19 + 2 unequal charges on the sphere S² with the logarithmic repulsion −ln r

21 classical particles lie on the unit sphere in ℝ³: 19 of kind A with charge q = 1 and 2 of kind B with charge q = 3. A pair at chord distance r has the energy qq′ times −ln r. Enclose the lowest total energy E₀.

Bounds are rounded outwards (lower ones down, upper ones up). Unless stated otherwise, gaps come from the printed bounds.

With t = x·y = 1 − r²/2, two unit charges have f(t) = −½ ln(2 − 2t). The zonal polynomials of S² are P₁ = t, P₂ = (3t² − 1)/2, P₃ = (5t³ − 3t)/2, P₄ = (35t⁴ − 30t² + 3)/8, … By the addition theorem, Σ_ij z_i z_j P_k(t_ij) ≥ 0 for any weights z.

First take z = q. Then any h = Σ c_k P_k ≤ f with c₁, c₂, … ≥ 0 gives E₀ ≥ [625c₀ − 37h(1)]/2, as Σq = 25 and Σq² = 37. That is the Delsarte–Yudin problem for M = 625/37 ≈ 16.892 equal particles. If their low multipoles vanished, a particle's partners would have Σ t^j = M⟨t^j⟩ − 1, with the uniform average ⟨t^j⟩, that is −1, 4.6306, −1, 2.3784, −1, 1.4131, … The best h of degree m touches f at the nodes t of their Gauss or Radau rule, with weights w, and proves 18.5 Σ w f. The table uses the unrounded t and w.
m | t (w) | f(t) | lower bound
1 | −0.063 (15.89) | −0.3771 | −110.9
2 | −1 (3.92), 0.244 (11.97) | −0.6931, −0.2068 | −96.1
3 | −0.614 (7.73), 0.459 (8.16) | −0.5859, −0.03964 | −89.77
4 | −1 (1.67), −0.366 (7.78), 0.546 (6.44) | −0.6931, −0.5026, 0.04822 | −88.00
5 | −0.815 (3.87), −0.157 (6.62), 0.592 (5.4) | −0.6447, −0.4197, 0.1023 | −87.38
6 | −1 (0.5), −0.748 (3.86), −0.122 (6.27), 0.598 (5.27) | −0.6931, −0.6258, −0.4041, 0.1085 | −87.34

A single h touches f at the same t for all pairs, whatever their charges. Instead give pairs of the kinds a and b their own h_ab = c_ab + Σ G_k[a, b] P_k ≤ f. If the matrices G_k are positive semidefinite, each multipole term T_k = ½ Σ_ij q_i q_j G_k[a_i, a_j] P_k(t_ij) is nonnegative, and E is a constant plus Σ_pairs qq′(f − h_ab) + Σ T_k. A certificate of degree 4, checked in interval arithmetic, is
h_AA = −0.23115 + 0.6565 P₁ + 0.2769 P₂ + 0.1256 P₃ + 0.0432 P₄
h_AB = −0.24195 + 0.6172 P₁ + 0.2273 P₂ + 0.0796 P₃ + 0.0183 P₄
h_BB = −0.25675 + 0.5803 P₁ + 0.1866 P₂ + 0.0505 P₃ + 0.0078 P₄
The G_k pass an exact positivity test, with determinants 3.1×10⁻⁵, 4.3×10⁻⁶, 6.6×10⁻⁶, 2.1×10⁻⁶. The constant is qq′c_ab for each pair, less ½q² Σ_k G_k[a, a] for each particle:
E₀ ≥ 171 × (−0.23115) + 114 × (−0.24195) + 9 × (−0.25675) − 9.5 × 1.1022 − 9 × 0.8252 = −87.3174.

Semidefinite programs give the best certificates. The middle columns are the dual optimum's nearest shell with at least 0.05 partners, as t (partners), and are uncertified.
degree | A around A | A around B | B around B | lower bound | seconds
1 | −0.021 (18) | −0.114 (19) | −0.215 (1) | −110.7 | 0.06
2 | 0.301 (13.71) | 0.166 (13.85) | 0.011 (1) | −95.76 | 0.07
4 | 0.629 (7.11) | 0.392 (8.99) | 0.158 (0.48) | −87.28 | 0.1
6 | 0.712 (4.9) | 0.462 (7.69) | 0.171 (0.22) | −86.093 | 0.3
8 | 0.721 (4.59) | 0.49 (6.72) | 0.216 (0.28) | −85.9718 | 0.4
13 | 0.724 (4.44) | 0.492 (7.09) | −0.438 (1) | −85.9611 | 0.4
22 | 0.724 (4.44) | 0.492 (7.08) | −0.438 (1) | −85.9610 | 1.0

The best of 800 numerical descents (point group Cs) has its nearest pairs in these ranges (up to four in a row).
pairs | t (partners) | energy of all such pairs
A around A | 0.77 to 0.62 (4.53), 0.36 to 0.35 (0.63), 0.27 to 0.04 (4.63), −0.03 (0.42) | −44.42399
A around B | 0.52 to 0.43 (7), −0.07 to −0.17 (6), −0.33 (0.5), −0.65 to −0.77 (4.5) | −36.74875
B around B | −0.43 (1) | −4.74162
So −85.9610 ≤ E₀ ≤ −85.9143. Relative to the correlation energy (the 29.13 saved over random positions), the gap is 4.9% with a single h of degree 6, and with matrices 85% at degree 1, 34% at 2, 4.7% at 4, 0.61% at 6, 0.20% at 8, 0.16% at 13 and 0.16% at 22.

From unrounded values, the last gap comes from f − h on AA pairs (36%), T₅ (12%), T₄ (11%), T₇ (10%) and other terms, each no larger (31% in all). In the degree-22 certificate, the top eigenvectors of G₁, G₂, …, times the charges, weight a B 2.75, 2.26, 1.6, 0.79, −0.07, −0.92 times as much as an A, against the charge ratio 3.